Grand potential of free fermions on the Shastry–Sutherland lattice with two types of bond at T = 1

The infinite Shastry–Sutherland lattice has sites A, B, C and D in each cell (r₁,r₂). With a bare letter meaning cell 0, the bonds of type 1 are the translates of A–B, A–B(−1,0), A–C, A–C(0,−1), A–D(−1,−1), B–D, B–D(0,−1), C–D and C–D(−1,0); those of type 2 are the translates of B–C. Spinless fermions hop with the one-particle matrix h, whose elements are −1 on type 1 and −2 on type 2, with site energies −1 on A, D and 1 on B, C measured from the chemical potential. With Boltzmann's constant 1, bound W = −T ln 2 − Ω, where Ω is the grand potential per site.

Bounds are rounded outwards (lower ones down, upper ones up), and the gaps between them come from the printed numbers.

Over h's eigenvalues ε, Ω = ⟨ε⟩/2 − T⟨ln 2cosh(ε/2T)⟩. So W is the mean of g(x) = ln cosh((1/2)√x) over the spectrum of x = h². As a sum of T ln(1 + x/ν²) over Matsubara frequencies ν, g has derivatives of alternating sign. The largest absolute row sum of h is 7, so x ≤ 49.

Summing the squares in a row of hᵏ gives the diagonal of h²ᵏ.
At A and D, h²: 6×1² = 6; h⁴: 6² + 4² + 7×2² + 8×1² = 88; h⁶: 3×16² + 14² + 2×13² + 2×8² + 3×6² + 4×5² + 6×3² + 8×2² + 4×1² = 1728; h⁸: 88² + 74² + 4×48² + 2×46² + 40² + 6×33² + 2×29² + 4×14² + 4×12² + 4×10² + 6×8² + 10×4² + 5×2² + 4×1² = 38812.
At B and C, h²: 2² + 5×1² = 9; h⁴: 9² + 8×2² + 8×1² = 121; h⁶: 28² + 2×16² + 2×13² + 7² + 2×6² + 10×4² + 6×3² + 8×1² = 1977; h⁸: 121² + 2×48² + 3×46² + 2×42² + 2×33² + 2×29² + 4×27² + 4×12² + 5×10² + 9×8² + 10×4² + 6×2² + 4×1² = 37741.

For k = 0, 1, …, the moments mₖ = ⟨xᵏ⟩ begin 1, 15/2, 209/2, 3705/2, 76553/2, 1757525/2, 43285589/2, 1115959153/2. The means of (49 − x)xᵏ begin 83/2, 263, 3268, 52496, 996786, 21416568.

A Gauss, Radau or Lobatto rule replaces the spectrum by a few weighted nodes with the same moments up to order K, fixing none, one or both ends of x's range as nodes. The others are the roots of a polynomial that is orthogonal under the weight which vanishes at those ends. The rule integrates a Hermite interpolant of g, whose remainder has one sign, so rules with a node at 0 give lower bounds and the others upper bounds.
K = 1: Lobatto gives (83/98) g(0) + (15/98) g(49), so W ≥ 0.429.
   Gauss gives g(15/2), so W ≤ 0.739.
K = 2: Radau gives (193/418) g(0) + (225/418) g(209/15), so W ≥ 0.644.
   Radau gives 0.9727 g(526/83) + (193/7082) g(49) ≈ 0.626 + 0.077, so W ≤ 0.703.
K = 3: Lobatto gives 0.4150 g(0) + 0.5787 g(3268/263) + 0.006309 g(49) ≈ 0 + 0.6356 + 0.0177, so W ≥ 0.653.
   Gauss, from the roots of 193x² − 4275x + 11894, gives 0.7288 g(3.263) + 0.2712 g(18.89) ≈ 0.264 + 0.405, so W ≤ 0.669.
K = 4: Radau, from the roots of 5947x² − 186975x + 1136276, gives 0.3128 g(0) + 0.5642 g(8.233) + 0.1230 g(23.21) ≈ 0 + 0.4495 + 0.2120, so W ≥ 0.6615.
   Radau, from the roots of 22151x² − 439700x + 1042208, gives 0.67306 g(2.7517) + 0.325124 g(17.098) + 0.00181257 g(49) ≈ 0.2090 + 0.4520 + 0.0051, so W ≤ 0.6661.
K = 5: Lobatto, from the roots of x² − 28.97623x + 160.4499, gives 0.2933 g(0) + 0.549048 g(7.45565) + 0.157156 g(21.5206) + 0.0004980 g(49) ≈ 0 + 0.403690 + 0.257105 + 0.001398, so W ≥ 0.6621.
   Gauss, from the roots of 71085x³ − 2800276x² + 26104605x − 34840658, gives 0.51353 g(1.5972) + 0.42049 g(11.808) + 0.06598 g(25.99) ≈ 0.0964 + 0.4443 + 0.1229, so W ≤ 0.6636.

Gaps are relative to the last row's midpoint, W ≈ 0.663, and some odd K are skipped.
K | W ≥ | W ≤ | gap/W
6 | 0.66303 | 0.66338 | 0.053%
7 | 0.66309 | 0.66320 | 0.017%
8 | 0.663147 | 0.663181 | 0.0051%
10 | 0.6631563 | 0.6631594 | 0.00047%
12 | 0.66315724 | 0.66315755 | 4.7×10⁻⁵%
These rules and 20 exact moments took 0.2 s. The high-temperature series begins with about 0.937500 − 0.544271 + 0.643229 − 1.00865 ≈ 0.02781, with growing terms from the second on. Over a range of T, K = 8 gives:
T | W ≥ | W ≤
4 | 0.226443 | 0.226444
2 | 0.415371 | 0.415372
1 | 0.663147 | 0.663181
1/2 | 0.8824 | 0.8844
1/4 | 1.020 | 1.034

Now reverse the hopping's sign on the bond C–D and its translates.
At A, h²: 6×1² = 6; h⁴: 6² + 4² + 5×2² + 8×1² = 80; h⁶: 2×16² + 2×14² + 11² + 9² + 2×5² + 2×4² + 3×3² + 6×2² + 9×1² = 1248.
At B, h²: 2² + 5×1² = 9; h⁴: 9² + 4² + 6×2² + 8×1² = 129; h⁶: 30² + 16² + 2×15² + 14² + 9² + 7×4² + 3² + 2² + 13×1² = 2021.
At C, h²: 2² + 5×1² = 9; h⁴: 9² + 4² + 6×2² + 8×1² = 129; h⁶: 30² + 16² + 15² + 14² + 13² + 11² + 6² + 6×4² + 3² + 13×1² = 2021.
At D, h²: 6×1² = 6; h⁴: 6² + 4² + 5×2² + 8×1² = 80; h⁶: 16² + 15² + 2×14² + 13² + 8² + 6² + 3×4² + 3² + 5×2² + 13×1² = 1232.
The moments become 1, 15/2, 209/2, 3261/2, 53689/2, 920545/2, …, first differing at m₃. With the same K for both models, it takes K = 4 to prove that this raises Ω, by W ≤ 0.6562 against the old bound, W ≥ 0.6615.